Two-electron density-matrix bounds for NaCCH with Na–C1 at 4.4 Å, (6e, 9o)

The model geometry is linear, with these bond lengths in Å: Na–C1 2.22; C1–C2 1.23; C2–H 1.08. From there Na–C1 is set to 4.4 Å, the pieces moving rigidly. H is the Coulomb Hamiltonian of 6 electrons in the 9 natural orbitals of a ¹A₁ CASSCF/def2-SVP solution, with 9 inner orbitals (7 a₁, 1 b₁, 1 b₂) kept full. This finite model is defined by its integrals in double precision, and its lower bounds say nothing about the continuum.

Orbitals (C2v labels; main atomic weights; outer means beyond the valence shells):
1 (a₁): σ(C1–C2); C1 2p 44%, C2 2p 30%
2 (b₁), 3 (b₂): π(C1–C2); C2 2p 56%, C1 2p 44%
4 (b₁), 5 (b₂): π*(C1–C2); C1 2p 55%, C2 2p 44%
6 (a₁): σ*(C1–C2); C2 2s 42%, C1 2p 22%, C1 2s 17%
7 (a₁): partly outer σ
8 (b₁), 9 (b₂): outer π

The determinant Φ with occupations |222000000⟩ lies at −237.8744 hartree. E is H's lowest singlet eigenvalue, in millihartree (mEh) from there, and −E will be called the correlation energy. How closely does each positivity condition bound E, and what does it forbid?

Energy bounds are rounded outwards (lower ones down, upper ones up). The gaps and percentages that follow come from the printed numbers, and are rounded down where marked ≥.

⟨H⟩ is linear in the one- and two-electron density matrices (the moments), so its minimum under conditions that every state obeys is a lower bound, here certified in interval arithmetic. The minimizing moments are called the optimum. With annihilators a, occupations n = a†a and their total N, ⟨B†B⟩ ≥ 0 for any linear combination B of monomials aa (D), a†a† (Q) or a†a (G). For aaa (T1) or a†aa (T2), the three-electron terms cancel in ⟨B†B + BB†⟩ ≥ 0. The moments are spin-invariant, and obey the sum rules ⟨X(N − 6)⟩ = ⟨XS_z⟩ = 0 for X = 1 or a†a. So the 6 electrons form 6 singlet and 9 triplet pairs, and the 12 holes 21 and 45. The 504 distinct moments fill blocks of these sizes.
operators | A₁ | A₂ | B₁ | B₂
D, Q, spin 0 | 18 | 9 | 9 | 9
D, Q, spin 1 | 9 | 9 | 9 | 9
G, spin 0 | 27 | 18 | 18 | 18
G, spin 1 | 27 | 18 | 18 | 18
T1, spin 1/2 | 62 | 54 | 62 | 62
T1, spin 3/2 | 19 | 27 | 19 | 19
T2, spin 1/2 | 189 | 162 | 189 | 189
T2, spin 3/2 | 81 | 81 | 81 | 81

H couples Φ by V = 205 mEh to a function with occupations |211110000⟩ that lies Δ = 1075 above it, so those two alone reach about Δ/2 − √(V² + Δ²/4) = −38. Full CI (678 ¹A₁ functions) gives a state Ψ with the leading weights |222000000⟩ 0.928, |211110000⟩ 0.017, |202200000⟩ 0.013, |220020000⟩ 0.013, |112101000⟩ 0.0050, |121011000⟩ 0.0050 and occupations 1.973, 1.939, 1.939, 0.053, 0.053, 0.017, 0.010, 0.008, 0.008. Ψ proves E ≤ −127.237 and is numerically exact, so a lower bound's gap to that is its own slack. Among cheaper upper bounds, CISD (58 functions) gives −119.5, CISDT (206 functions) gives −120.4 and CISDTQ (461 functions) gives −127.086.

In the ladder, Pauli caps each spin orbital at one electron. An eigenvalue is the least value of a condition's mean square over B with coefficients of norm 1, and the last column has those below −10⁻⁵ of the next two conditions, at each optimum.
conditions | E ≥ | gap | gap over −E | seconds | eigenvalues
D | −1314 | 1186.763 | 933% | 0.1 | Q −1.2, G −2.6
D+Pauli | −1094 | 966.763 | 760% | 0.1 | Q −0.87, G −2.0
DQ | −688 | 560.763 | 441% | 0.2 | G −1.0, T1 −0.24
DG | −142.10 | 14.863 | 12% | 0.3 | Q −0.032, T1 −0.030
DQG | −138.34 | 11.103 | 8.7% | 0.3 | T1 −0.0069, T2 −0.0092
DQG+T1 | −135.17 | 7.933 | 6.2% | 0.8 | T2 −0.0042
DQG+T2 | −127.896 | 0.659 | 0.52% | 5.2 | –
DQG+T1+T2 | −127.896 | 0.659 | 0.52% | 5.2 | –

D alone lets orbital 1 [σ(C1–C2)] hold 2.75 electrons, and Pauli closes 19% of the D gap.

The D+Pauli optimum violates Q, for example on orbitals 1 [σ(C1–C2)] and 2 [π(C1–C2)]. Take B₁ = a†₂↑a†₂↓ and B₂ = a†₁↑a†₁↓.
rounded mean of | Ψ | D+Pauli
B₁†B₁ = (1−n₂↑)(1−n₂↓) = 1 − n₂↑ − n₂↓ + n₂↑n₂↓ | 0.016 | 0.803
B₂†B₂ = (1−n₁↑)(1−n₁↓) = 1 − n₁↑ − n₁↓ + n₁↑n₁↓ | 0.005 | 0.608
B₁†B₂ = a₂↓a₂↑a†₁↑a†₁↓ = a†₁↑a†₁↓a₂↓a₂↑ | 0.003 | −1.492
In the last column the cross term's size exceeds the Cauchy–Schwarz limit √(0.803×0.608) = 0.699. For B = B₁ + B₂, ⟨B†B⟩ = 0.803 + 0.608 − 2×1.492 = −1.573, against 0.027 in Ψ. In all, Q closes 42% of the D+Pauli gap. Imposing this 2×2 block alone gives E ≥ −1058, or 8.9% of the gain from Q. All of Q on these 2 orbitals gives E ≥ −1047, or 12% of that gain.

The DQ optimum violates G, for example on orbitals 2, 3 [π(C1–C2)] and 4, 5 [π*(C1–C2)]. Take B₁ = a†₅↑a₃↑, B₂ = a†₄↓a₂↓ and B₃ = a†₂↑a₄↑.
rounded mean of | Ψ | DQ
B₁†B₁ = n₃↑(1−n₅↑) = n₃↑ − n₃↑n₅↑ | 0.968 | 0.864
B₂†B₂ = n₂↓(1−n₄↓) = n₂↓ − n₂↓n₄↓ | 0.968 | 0.864
B₃†B₃ = (1−n₂↑)n₄↑ = n₄↑ − n₂↑n₄↑ | 0.025 | 0.115
B₁†B₂ = a†₃↑a₅↑a†₄↓a₂↓ = −a†₃↑a†₄↓a₅↑a₂↓ | −0.013 | 0.000
B₁†B₃ = a†₃↑a₅↑a†₂↑a₄↑ = a†₂↑a†₃↑a₅↑a₄↑ | 0.049 | 0.336
B₂†B₃ = a†₂↓a₄↓a†₂↑a₄↑ = a†₂↑a†₂↓a₄↓a₄↑ | −0.117 | −0.330
For B = B₁ − B₂ − 2B₃, the last column gives ⟨B†B⟩ = 0.864 + 0.864 + 4×0.115 − 2×0.000 − 4×0.336 − 4×0.330 = −0.476, against 1.398 in Ψ. In all, G closes 98% of the DQ gap. Imposing this 3×3 block alone gives E ≥ −659, or 5.3% of the gain from G. All of G on these 4 orbitals gives E ≥ −507, or 33% of that gain.

The DG optimum violates Q, for example on orbitals 2, 3 [π(C1–C2)] and 4 [π*(C1–C2)]. Take B₁ = a†₄↑a†₄↓, B₂ = a†₃↑a†₃↓ and B₃ = a†₂↑a†₂↓.
rounded mean of | Ψ | DG
B₁†B₁ = (1−n₄↑)(1−n₄↓) = 1 − n₄↑ − n₄↓ + n₄↑n₄↓ | 0.962 | 0.962
B₂†B₂ = (1−n₃↑)(1−n₃↓) = 1 − n₃↑ − n₃↓ + n₃↑n₃↓ | 0.016 | 0.017
B₃†B₃ = (1−n₂↑)(1−n₂↓) = 1 − n₂↑ − n₂↓ + n₂↑n₂↓ | 0.016 | 0.017
B₁†B₂ = a₄↓a₄↑a†₃↑a†₃↓ = a†₃↑a†₃↓a₄↓a₄↑ | −0.014 | −0.041
B₁†B₃ = a₄↓a₄↑a†₂↑a†₂↓ = a†₂↑a†₂↓a₄↓a₄↑ | −0.117 | −0.131
B₂†B₃ = a₃↓a₃↑a†₂↑a†₂↓ = a†₂↑a†₂↓a₃↓a₃↑ | 0.004 | −0.005
For B = B₁ + 3B₂ + 5B₃, the last column gives ⟨B†B⟩ = 0.962 + 9×0.017 + 25×0.017 − 6×0.041 − 10×0.131 − 30×0.005 = −0.166, against 0.372 in Ψ. In all, Q closes 25% of the DG gap. Imposing this 3×3 block alone gives E ≥ −141.92, or 4.8% of the gain from Q. All of Q on these 3 orbitals gives E ≥ −141.92, or 4.8% of that gain.

The DQG optimum violates T1, for example on orbitals 2, 3 [π(C1–C2)] and 4, 5 [π*(C1–C2)]. Take B₁ = a₅↓a₃↑a₂↑ and B₂ = a₄↑a₂↓a₂↑ (braces are anticommutators).
rounded mean of | Ψ | DQG
{B₁†, B₁} = n₂↑n₃↑n₅↓ + (1−n₂↑)(1−n₃↑)(1−n₅↓) = 1 − n₂↑ − n₃↑ − n₅↓ + n₂↑n₃↑ + n₂↑n₅↓ + n₃↑n₅↓ | 0.0077 | 0.0088
{B₂†, B₂} = n₂↑n₂↓n₄↑ + (1−n₂↑)(1−n₂↓)(1−n₄↑) | 0.0020 | 0.0019
{B₁†, B₂} = [n₂↑ + (1−n₂↑)]a†₃↑a†₅↓a₄↑a₂↓ = a†₃↑a†₅↓a₄↑a₂↓ | −0.0014 | −0.0059
In the last column the cross term's size exceeds the Cauchy–Schwarz limit √(0.0088×0.0019) = 0.0041. For B = B₁ + 2B₂, ⟨B†B + BB†⟩ = 0.0088 + 4×0.0019 − 4×0.0059 = −0.0072, against 0.0101 in Ψ. In all, T1 closes 29% of the DQG gap. Imposing this 2×2 block alone gains next to nothing. All of T1 on these 4 orbitals gives E ≥ −138.25, or 2.8% of the gain from T1.

The DQG optimum violates T2, for example on orbitals 2, 3 [π(C1–C2)] and 4, 5 [π*(C1–C2)]. Take B₁ = a†₃↓a₃↑a₂↑ and B₂ = a†₄↓a₅↑a₃↑.
rounded mean of | Ψ | DQG
{B₁†, B₁} = n₂↑n₃↑(1−n₃↓) + (1−n₂↑)(1−n₃↑)n₃↓ = n₃↓ + n₂↑n₃↑ − n₂↑n₃↓ − n₃↑n₃↓ | 0.0097 | 0.0094
{B₂†, B₂} = n₃↑(1−n₄↓)n₅↑ + (1−n₃↑)n₄↓(1−n₅↑) | 0.0010 | 0.0004
{B₁†, B₂} = −[n₃↑ + (1−n₃↑)]a†₂↑a†₄↓a₅↑a₃↓ = −a†₂↑a†₄↓a₅↑a₃↓ | 0.0014 | 0.0059
In the last column the cross term's size exceeds the Cauchy–Schwarz limit √(0.0094×0.0004) = 0.0019. For B = B₁ − 2B₂, ⟨B†B + BB†⟩ = 0.0094 + 4×0.0004 − 4×0.0059 = −0.0126, against 0.0081 in Ψ. In all, T2 closes 94% of the DQG gap. Imposing this 2×2 block alone gives E ≥ −138.31, or 0.3% of the gain from T2. All of T2 on these 4 orbitals gives E ≥ −138.10, or 2.3% of that gain.

The DQG+T1 optimum violates T2, for example on orbitals 2 [π(C1–C2)] and 8 [outer π]. For B = a†₈↓a₈↑a₂↑, {B†, B} = n₂↑n₈↑(1−n₈↓) + (1−n₂↑)(1−n₈↑)n₈↓ = n₈↓ + n₂↑n₈↑ − n₂↑n₈↓ − n₈↑n₈↓ has the mean 0.0001 in Ψ, but −0.0008 in that optimum. In all, T2 closes 92% of the DQG+T1 gap. Imposing this inequality alone gives E ≥ −135.13, or 0.5% of the gain from T2. All of T2 on these 2 orbitals gives E ≥ −135.12, or 0.7% of that gain.

The optima's moments, here and above, are uncertified. In this selection, n with no arrow counts both spins, and S is an orbital's spin.
rounded mean of | Ψ | DQG+T1+T2 | DQG+T1 | DQG | DQ
n₁ | 1.973 | 1.973 | 1.970 | 1.969 | 1.770
n₂, n₃ | 1.939 | 1.938 | 1.932 | 1.931 | 1.728
n₄, n₅ | 0.053 | 0.054 | 0.059 | 0.058 | 0.230
n₆ | 0.017 | 0.017 | 0.017 | 0.019 | 0.156
n₇ | 0.010 | 0.010 | 0.012 | 0.012 | 0.070
n₈, n₉ | 0.008 | 0.008 | 0.009 | 0.010 | 0.045
a†₄↑a†₄↓a₂↓a₂↑ | −0.117 | −0.118 | −0.121 | −0.121 | −0.330
a†₆↑a†₆↓a₁↓a₁↑ | −0.044 | −0.045 | −0.047 | −0.046 | −0.259
a†₇↑a†₇↓a₁↓a₁↑ | −0.040 | −0.040 | −0.046 | −0.052 | −0.204
S₂·S₄ | −0.014 | −0.013 | −0.014 | −0.013 | −0.001
S₂·S₃ | −0.006 | −0.007 | −0.009 | −0.006 | 0.003

So −127.896 ≤ E ≤ −127.237. CISD provably holds at least 119.5/138.34 ≥ 86.3% of the correlation energy by DQG, and 119.5/127.896 ≥ 93.4% by DQG+T1+T2.